Positive operators on three qubits: is AB + BA ≥ 0?

X, Y, Z are Pauli matrices, and a string is a product of them. Show that A and B are nonnegative, and decide whether AB + BA ≥ 0, as it would be for numbers.
  (a) A = 8 − 3Z₁Z₂ − 4Z₃ − Y₁Y₃; B = 8 − X₁ − 3Z₁ − 4X₂
  (b) A = 6 + Z₁Z₂ − 4Z₃ − 3Y₁Y₃; B = 7 − X₁ − 2Z₁ − 4X₂
  (c) A = 10 + 4Z₁Z₂ − 4Z₃ − Y₁Y₃; B = 5 + 3X₁ − Z₁ + X₂
  (d) A = 8 − 3Z₁Z₂ + 4Z₃ + Y₁Y₃; B = 4 + 2X₁ − 2Z₁ + X₂

Bounds are rounded outwards (lower ones down, upper ones up).

(a) A sum Σ aP of mutually anticommuting strings squares to Σ a², so it is at least −√(Σ a²). Splitting the terms into such groups,
  −4Z₃ − Y₁Y₃ ≥ −√(16 + 1) = −√17
  −3Z₁Z₂ ≥ −3
and A ≥ 5 − √17 ≥ 0.87. Likewise
  −X₁ − 3Z₁ ≥ −√(1 + 9) = −√10
  −4X₂ ≥ −4
and B ≥ 4 − √10 ≥ 0.83. If A and B commuted, that would settle it. But AB − BA = 6iY₁Z₂ + 24iZ₁Y₂ − 2iZ₁Y₃ + 6iX₁Y₃.

Anticommuting pairs drop out of the symmetric product: AB + BA = 128 + 18Z₂ − 48Z₁Z₂ + 8X₁Z₃ + 24Z₁Z₃ + 32X₂Z₃ − 64Z₃ + 8Y₁X₂Y₃ − 16Y₁Y₃ − 16X₁ − 48Z₁ − 64X₂. The question is whether M = AB + BA = 128 + 2H is nonnegative, where H = 9Z₂ − 24Z₁Z₂ + 4X₁Z₃ + 12Z₁Z₃ + 16X₂Z₃ − 32Z₃ + 4Y₁X₂Y₃ − 8Y₁Y₃ − 8X₁ − 24Z₁ − 32X₂.

Take the state (unnormalized, with Z = 1 on ↑):
  7|↑↑↑⟩ + 3|↑↓↑⟩ + |↓↑↑⟩ + 2|↓↓↑⟩ on sites 1, 2 and 3, with ⟨X₁⟩ = ⟨X₁Z₃⟩ = 26/63, ⟨Z₁⟩ = ⟨Z₁Z₃⟩ = 53/63, ⟨X₂⟩ = ⟨X₂Z₃⟩ = 46/63, ⟨Z₂⟩ = 37/63, ⟨Z₃⟩ = 1, ⟨Y₁Y₃⟩ = ⟨Y₁X₂Y₃⟩ = 0, ⟨Z₁Z₂⟩ = 43/63
This gives ⟨H⟩ = 9·(37/63) − 24·(43/63) + 4·(26/63) + 12·(53/63) + 16·(46/63) − 32 − 8·(26/63) − 24·(53/63) − 32·(46/63) = −1397/21 ≤ −66.5238. Then ⟨M⟩ = 128 + 2·(−1397/21) = −106/21 ≤ −5.0476, so the inequality is false. M's least eigenvalue (uncertified) is about −5.702.

(b) Grouping the terms,
  −4Z₃ − 3Y₁Y₃ ≥ −√(16 + 9) = −5
  Z₁Z₂ ≥ −1
and A ≥ 0. Likewise
  −X₁ − 2Z₁ ≥ −√(1 + 4) = −√5
  −4X₂ ≥ −4
and B ≥ 3 − √5 ≥ 0.76. But AB − BA = −2iY₁Z₂ − 8iZ₁Y₂ − 6iZ₁Y₃ + 12iX₁Y₃.

Now AB + BA = 84 − 4Z₂ + 14Z₁Z₂ + 8X₁Z₃ + 16Z₁Z₃ + 32X₂Z₃ − 56Z₃ + 24Y₁X₂Y₃ − 42Y₁Y₃ − 12X₁ − 24Z₁ − 48X₂. The question is whether M = AB + BA = 84 + 2H is nonnegative, where H = −2Z₂ + 7Z₁Z₂ + 4X₁Z₃ + 8Z₁Z₃ + 16X₂Z₃ − 28Z₃ + 12Y₁X₂Y₃ − 21Y₁Y₃ − 6X₁ − 12Z₁ − 24X₂.

Take the state:
  3|↑↑↑⟩ + 3|↑↑↓⟩ + 6|↑↓↑⟩ + 2|↑↓↓⟩ + 6|↓↑↑⟩ + 2|↓↓↑⟩ − |↓↓↓⟩ on sites 1, 2 and 3, with ⟨X₁⟩ = ⟨Y₁Y₃⟩ = 56/99, ⟨Z₁⟩ = 17/99, ⟨X₂⟩ = 8/11, ⟨Z₂⟩ = 1/11, ⟨Z₃⟩ = 71/99, ⟨X₁Z₃⟩ = 64/99, ⟨Z₁Z₂⟩ = −53/99, ⟨Z₁Z₃⟩ = −7/99, ⟨X₂Z₃⟩ = 16/33, ⟨Y₁X₂Y₃⟩ = 14/33
This gives ⟨H⟩ = −2·(1/11) + 7·(−53/99) + 4·(64/99) + 8·(−7/99) + 16·(16/33) − 28·(71/99) + 12·(14/33) − 21·(56/99) − 6·(56/99) − 12·(17/99) − 24·(8/11) = −4349/99 ≤ −43.9292. Then ⟨M⟩ = 84 + 2·(−4349/99) = −382/99 ≤ −3.8585, so the inequality is false. M's least eigenvalue is about −4.183.

(c) Grouping the terms,
  −4Z₃ − Y₁Y₃ ≥ −√(16 + 1) = −√17
  4Z₁Z₂ ≥ −4
and A ≥ 6 − √17 ≥ 1.87. Likewise
  3X₁ − Z₁ ≥ −√(9 + 1) = −√10
  X₂ ≥ −1
and B ≥ 4 − √10 ≥ 0.83. But AB − BA = 24iY₁Z₂ + 8iZ₁Y₂ + 6iZ₁Y₃ + 2iX₁Y₃.

Now AB + BA = 100 − 8Z₂ + 40Z₁Z₂ − 24X₁Z₃ + 8Z₁Z₃ − 8X₂Z₃ − 40Z₃ − 2Y₁X₂Y₃ − 10Y₁Y₃ + 60X₁ − 20Z₁ + 20X₂. The question is whether M = AB + BA = 100 + 2H is nonnegative, where H = −4Z₂ + 20Z₁Z₂ − 12X₁Z₃ + 4Z₁Z₃ − 4X₂Z₃ − 20Z₃ − Y₁X₂Y₃ − 5Y₁Y₃ + 30X₁ − 10Z₁ + 10X₂.

Take the state:
  3|↑↑↑⟩ − 6|↑↓↑⟩ − 5|↓↑↑⟩ + 2|↓↓↑⟩ on sites 1, 2 and 3, with ⟨X₁⟩ = ⟨X₁Z₃⟩ = −27/37, ⟨Z₁⟩ = ⟨Z₁Z₃⟩ = 8/37, ⟨X₂⟩ = ⟨X₂Z₃⟩ = −28/37, ⟨Z₂⟩ = −3/37, ⟨Z₃⟩ = 1, ⟨Y₁Y₃⟩ = ⟨Y₁X₂Y₃⟩ = 0, ⟨Z₁Z₂⟩ = −24/37
This gives ⟨H⟩ = −4·(−3/37) + 20·(−24/37) − 12·(−27/37) + 4·(8/37) − 4·(−28/37) − 20 + 30·(−27/37) − 10·(8/37) + 10·(−28/37) = −1910/37 ≤ −51.6216. Then ⟨M⟩ = 100 + 2·(−1910/37) = −120/37 ≤ −3.2432, so the inequality is false. M's least eigenvalue is about −3.702.

(d) Grouping the terms,
  4Z₃ + Y₁Y₃ ≥ −√(16 + 1) = −√17
  −3Z₁Z₂ ≥ −3
and A ≥ 5 − √17 ≥ 0.87. Likewise
  2X₁ − 2Z₁ ≥ −√(4 + 4) = −2√2
  X₂ ≥ −1
and B ≥ 3 − 2√2 ≥ 0.17. But AB − BA = −12iY₁Z₂ − 6iZ₁Y₂ − 4iZ₁Y₃ − 4iX₁Y₃.

Now AB + BA = 64 + 12Z₂ − 24Z₁Z₂ + 16X₁Z₃ − 16Z₁Z₃ + 8X₂Z₃ + 32Z₃ + 2Y₁X₂Y₃ + 8Y₁Y₃ + 32X₁ − 32Z₁ + 16X₂. The question is whether M = AB + BA = 64 + 2H is nonnegative, where H = 6Z₂ − 12Z₁Z₂ + 8X₁Z₃ − 8Z₁Z₃ + 4X₂Z₃ + 16Z₃ + Y₁X₂Y₃ + 4Y₁Y₃ + 16X₁ − 16Z₁ + 8X₂.

Take the state:
  |↑↑↑⟩ − 7|↑↑↓⟩ − |↑↓↑⟩ + 4|↑↓↓⟩ + 2|↓↑↓⟩ − 5|↓↓↓⟩ on sites 1, 2 and 3, with ⟨X₁⟩ = −17/24, ⟨Z₁⟩ = 19/48, ⟨X₂⟩ = −13/16, ⟨Z₂⟩ = 1/8, ⟨Z₃⟩ = −23/24, ⟨X₁Z₃⟩ = 17/24, ⟨Y₁Y₃⟩ = −7/48, ⟨Z₁Z₂⟩ = 9/16, ⟨Z₁Z₃⟩ = −17/48, ⟨X₂Z₃⟩ = 37/48, ⟨Y₁X₂Y₃⟩ = 7/48
This gives ⟨H⟩ = 6·(1/8) − 12·(9/16) + 8·(17/24) − 8·(−17/48) + 4·(37/48) + 16·(−23/24) + 7/48 + 4·(−7/48) + 16·(−17/24) − 16·(19/48) + 8·(−13/16) = −1649/48 ≤ −34.3541. Then ⟨M⟩ = 64 + 2·(−1649/48) = −113/24 ≤ −4.7083, so the inequality is false. M's least eigenvalue is about −4.891.